Building the Kantorovich potential of five dipoles on 9 sites of a square lattice

A finite lattice model has five dipoles, at most one per site. The sites are A (2,0), B (3,0), C (0,1), D (1,1), E (3,1), F (0,2), G (1,2), H (2,2), J (3,2):

      A B
  C D   E
  F G H J

The dipolar pair energy 400/r³ is rounded to w = 400, 141, 50, 36, 18, 15, 13, 9 at squared distances r² = 1, 2, 4, 5, 8, 9, 10, 13. The mean occupations are ρ = A 0.8, B 0.8, C 0.4, D 0.4, E 0.8, F 0.4, G 0.4, H 0.4, J 0.6. A plan is a mixture of configurations (lists of occupied sites) with these means, and V is the least mean repulsion of any plan. No quantum state with these occupations has less.

The pair energies are
    B  C   D   E   F   G   H   J
A 400 36 141 141  18  36  50  36
B     13  36 400   9  18  36  50
C        400  15 400 141  36  13
D             50 141 400 141  36
E                 13  36 141 400
F                    400  50  15
G                        400  50
H                            400

Given any potential u on the sites, call a configuration's repulsion minus its sum of u its net energy. If c is the lowest of the 126 net energies, averaging gives V ≥ c + Σ u_i ρ_i. Start from the Hartree potential Σ_{j≠i} w_ij ρ_j, rounded: u = A 567, B 715, C 450, D 636, E 775, F 437, G 638, H 672, J 594. The lowest is BDEFH, with c = 1017 − 715 − 636 − 775 − 437 − 672 = −2218, so V ≥ −2218 + 3135.2 = 917.2.

If every lowest configuration has at most k dipoles in a set S, but ρ(S) > k, raising u on S by δ gains δ(ρ(S) − k), until a fuller configuration ties. Each step scans many sets for an S with a large gain. It lists the configurations that are lowest, then one that ties with them soonest and its present net energy.
1. S = ABE has ρ = 2.4 but gets 2 from BDEFH. ABCEH has 3 there, at 1268 − 567 − 715 − 450 − 775 − 672 = −1911, so δ = 307. Now u = (874, 1022, 450, 636, 1082, 437, 638, 672, 594), c = −2832, V ≥ 1040.
2. S = EJ has ρ = 1.4 but gets 1 from ABCEH, BDEFH. ACEGJ has 2 there, at 904 − 874 − 450 − 1082 − 638 − 594 = −2734, so δ = 98. Now u = (874, 1022, 450, 636, 1180, 437, 638, 672, 692), c = −2930, V ≥ 1079.2.
3. S = ABDEJ has ρ = 3.4 but gets 3 from ABCEH, ACEGJ, BDEFH. ABDEH has 4 there, at 1536 − 874 − 1022 − 636 − 1180 − 672 = −2848, so δ = 82. Now u = (956, 1104, 450, 718, 1262, 437, 638, 672, 774), c = −3176, V ≥ 1112.
4. S = ABCDFGHJ has ρ = 4.2 but gets 4 from ABCEH, ABDEH, ACEGJ, BDEFH. ABCGJ has 5 there, at 793 − 956 − 1104 − 450 − 638 − 774 = −3129, so δ = 47. Now u = (1003, 1151, 497, 765, 1262, 484, 685, 719, 821), c = −3364, V ≥ 1121.4.
5. S = ABCDEFJ has ρ = 4.2 but gets 4 from ABCEH, ABCGJ, ABDEH, ACEGJ, BDEFH. ADEFJ has 5 there, at 991 − 1003 − 765 − 1262 − 484 − 821 = −3344, so δ = 20. Now u = (1023, 1171, 517, 785, 1282, 504, 685, 719, 841), c = −3444, V ≥ 1125.4.
6. S = BEJ has ρ = 2.2 but gets 2 from ABCEH, ABCGJ, ABDEH, ACEGJ, ADEFJ, BDEFH. ABEGJ has 3 there, at 1567 − 1023 − 1171 − 1282 − 685 − 841 = −3435, so δ = 9. Now u = (1023, 1180, 517, 785, 1291, 504, 685, 719, 850), c = −3462, V ≥ 1127.2.

The lowest configurations can now be mixed into ρ, and such a plan attains the bound:
probability | configuration | repulsion | sum of u
0.2 | ABCEH | 400 + 36 + 141 + 50 + 13 + 400 + 36 + 15 + 36 + 141 = 1268 | 4730
0.2 | ABCGJ | 400 + 36 + 36 + 36 + 13 + 18 + 50 + 141 + 13 + 50 = 793 | 4255
0.2 | ABEGJ | 400 + 141 + 36 + 36 + 400 + 18 + 50 + 36 + 400 + 50 = 1567 | 5029
0.2 | ADEFJ | 141 + 141 + 18 + 36 + 50 + 141 + 36 + 13 + 400 + 15 = 991 | 4453
0.2 | BDEFH | 36 + 400 + 9 + 36 + 50 + 141 + 141 + 13 + 141 + 50 = 1017 | 4479
Hence V = 0.2·1268 + 0.2·793 + 0.2·1567 + 0.2·991 + 0.2·1017 = 1127.2, which is 440.48 below the mean field, Σ_{i<j} w_ij ρ_i ρ_j = 1567.68. Relative to that 440.48, the gap was 48% initially, 20% after step 1, 3.5% after step 3 and 0.41% after step 5.